The mixture A₃BC in a two-dimensional trap, with Gaussian forces

Three bosons A of mass 2, one particle B of mass 3 and one particle C of mass 2 move in ℝ², each with p²/2m + ½mx² (ħ = ω = 1). A pair at distance r has V = exp(−r²) for AA, V = −0.5 exp(−r²) for AB, V = 2 exp(−r²) for AC and V = 2 exp(−r²) for BC. E is the ground-state energy.

Bounds, including those on the pairs' levels, are rounded outwards (lower ones down, upper ones up). The gap and percentages come from the printed numbers.

The total mass is 6 + 3 + 2 = 11. Post's identity makes H − 1 a sum of pair terms ½wp² + ½kr² + V, with k = mm′/11 and w = (m + m′)²/(11mm′). Bazley's projection certifies their levels.
pair | number | k | w | √(wk) | first order | level ≥
AA | 3 | 4/11 | 4/11 | 0.3636 | 0.3636 + 0.5000 | 0.7551
AB | 3 | 6/11 | 25/66 | 0.4545 | 0.4545 − 0.2727 | 0.1644
AC | 3 | 4/11 | 4/11 | 0.3636 | 0.3636 + 1.0000 | 0.9609
BC | 1 | 6/11 | 25/66 | 0.4545 | 0.4545 + 1.0909 | 1.1976
So E ≥ 1 + 3 × 0.7551 + 3 × 0.1644 + 3 × 0.9609 + 1.1976 = 7.8388.

The internal kinetic energy of A₃ can be reshared, since any normalized mix of pᵢ − P/N, pⱼ − P′/N′ and two species' relative momentum is conjugate to r, with P and P′ their total momenta. A share s from N bosons of total mass M gives like pairs w = 4s/M, and n unlike pairs √w = Σ√(s(N − 1)²/Mn) + √((M + M′)²/11MM′n). A gives 0.28 (was 6/11) to AA, 0.57 (was 3/11) to AB and 0.15 (was 2/11) to AC (0.32 s to optimize).
pair | w, rounded down | √(wk) | first order | level ≥
AA | 0.28 × 2/3 ≥ 0.18666 | 0.2605 | 0.2605 + 0.5826 | 0.6899
AB | [√(0.57 × 2/9) + √(3/22)]² ≥ 0.52588 | 0.5356 | 0.5356 − 0.2523 | 0.2675
AC | [√(0.15 × 2/9) + √(16/99)]² ≥ 0.34174 | 0.3525 | 0.3525 + 1.0155 | 0.9521
BC | 25/66 ≥ 0.37878 | 0.4545 | 0.4545 + 1.0909 | 1.1976
Now E ≥ 1 + 3 × 0.6899 + 3 × 0.2675 + 3 × 0.9521 + 1.1976 = 7.9261.

From above take exp(−½Σar²), with a = 0.19 for AA, 0.7 for AB, 0.11 for AC and 0.21 for BC. A pair has ⟨r²⟩ = R and ⟨exp(−r²)⟩ = (1 + R)^(−1), where R is its resistance in a network of conductances a. Modes within A have stiffness 3 × 0.19 + 1 × 0.7 + 1 × 0.11 = 1.38. Energies are rounded up.
pair | R | (1/2)a(1/m + 1/m′) | (1/2)kR | ⟨V⟩ | all such pairs
AA | 2/1.38 ≈ 1.4493 | 0.0950 | 0.2636 | 0.4083 | 2.3007
AB | (2/3)/1.38 + 1/2.228 ≈ 0.9319 | 0.2917 | 0.2542 | −0.2588 | 0.8613
AC | (2/3)/1.38 + 1/0.5209 ≈ 2.4028 | 0.0550 | 0.4369 | 0.5878 | 3.2391
BC | 1/0.4952 ≈ 2.0194 | 0.0875 | 0.5508 | 0.6624 | 1.3007
With the centre of mass, E ≤ 8.7018.

So 7.9261 ≤ E ≤ 8.7018. The gap 0.7757 is 18% of the trial state's Σ|⟨V⟩| = 4.43, and resharing closed 10% of Post's. Gaussians of the unrounded widths overshoot the reshared levels by totals of 0.1392 for AA, 0.0302 for AB, 0.4311 for AC and 0.1094 for BC, leaving 0.0658 for the trial state's extra kinetic energy and rounding. Repulsion wins, as E is above the free 5.

Changing only AB gives:
V for AB | A's share to AB | Post | reshared | upper
0.5 exp(−r²) | 0.33 | 9.466 | 9.472 | 10.144
−0.25 exp(−r²) | 0.51 | 8.286 | 8.342 | 9.082
−exp(−r²) | 0.65 | 6.882 | 7.048 | 7.902